Exact dimer ground states of a spin-(3/2, 3/2, 1, 1) chain with two dimers per cell

Each cell n ∈ ℤ has spins aₙ, bₙ, cₙ and dₙ of lengths 3/2, 3/2, 1 and 1 (ħ = 1), in that order. With Tₙ = aₙ + bₙ and Uₙ = cₙ + dₙ,

H = D + λV, D = Σₙ [0.5 Tₙ² + 0.5 Uₙ²], V = Σₙ [cₙ·Tₙ + dₙ·Uₙ₊₁].

Singlets on these dimers have energy 0. Bracket the range −λ₋ ≤ λ ≤ λ₊ in which no state is lower.

Bounds are rounded outwards (lower ones down, upper ones up). Percentages come from the printed bounds.

If C is a spin, or a sum of spins, outside a dimer of total spin T, and has length at most ℓ, then −r T²/2 ≤ C·T ≤ ℓ T²/2, with r = 1 for ℓ = ½ and ℓ + 1 otherwise, the triplet being the worst case. H ≥ 0 as long as each dimer's term in D pays for its terms in λV.

For λ > 0, the terms of V, grouped by dimer, obey cₙ·Tₙ ≥ −2 Tₙ²/2 and dₙ₋₁·Uₙ ≥ −2 Uₙ²/2, so λ₊ ≥ 1/2.

Any state with ⟨λV⟩ < 0 wins once |λ| > ⟨D⟩/|⟨V⟩|. Trial states that gained little or nothing are left out. As a product state that repeats every cell, couple a₁ with b₁ to a singlet, so that ⟨a₁·b₁⟩ = −15/4; couple d₁ with c₂ to a singlet, so that ⟨d₁·c₂⟩ = −2. Per cell this has ⟨D⟩ = 2 and ⟨V⟩ = −2, so λ₊ ≤ 1. The best state of a finite run, with singlets elsewhere, gives λ₊ ≤ 0.8239 on c₁…d₂ (total spin 1). Matrix-product states of bond dimension χ give λ₊ ≤ 2.0199/2.6079 ≤ 0.7746 (χ = 8), 1.0524/1.4202 ≤ 0.7411 (χ = 16) and 1.0696/1.4509 ≤ 0.7372 (χ = 32). Sharing each term among its copies in a cluster, equally or optimally, gives these lower bounds on λ₊:

best cluster tried of each length | equal shares | optimized | short of 0.7372 by | time
d₁…d₂ | 0.4999 | 0.4999 | 32% | 0.04 s
c₁…d₂ | 0.4999 | 0.550 | 25% | 0.08 s
b₁…d₂ | 0.4999 | 0.550 | 25% | 0.7 s

So 0.55 ≤ λ₊ ≤ 0.7372. The lower bound comes from the row c₁…d₂, and the upper from the state with χ = 32, by separate certificates that are not printed.

For λ < 0, the terms of −V, grouped by dimer, obey −cₙ·Tₙ ≥ −Tₙ²/2 and −dₙ₋₁·Uₙ ≥ −Uₙ²/2, so λ₋ ≥ 1.

As a product state that repeats every cell, couple a₁ with b₁ to a singlet, so that ⟨a₁·b₁⟩ = −15/4; point c₁, d₁ up. Per cell this has ⟨D⟩ = 3 and ⟨V⟩ = 2, so λ₋ ≤ 3/2. Finite runs give λ₋ ≤ 1.3861 on a₁…d₁ (total spin 1) and 1.1798 on c₁…d₂ (1). Matrix-product states give λ₋ ≤ 1.9482/1.7382 ≤ 1.1209 (χ = 8), 1.7347/1.5718 ≤ 1.1037 (χ = 16) and 1.6880/1.5383 ≤ 1.0974 (χ = 32). Optimally weighted clusters of up to 7 spins add nothing visible to 1. So 1 ≤ λ₋ ≤ 1.0974. The upper bound comes from the state with χ = 32, by a separate certificate that is not printed.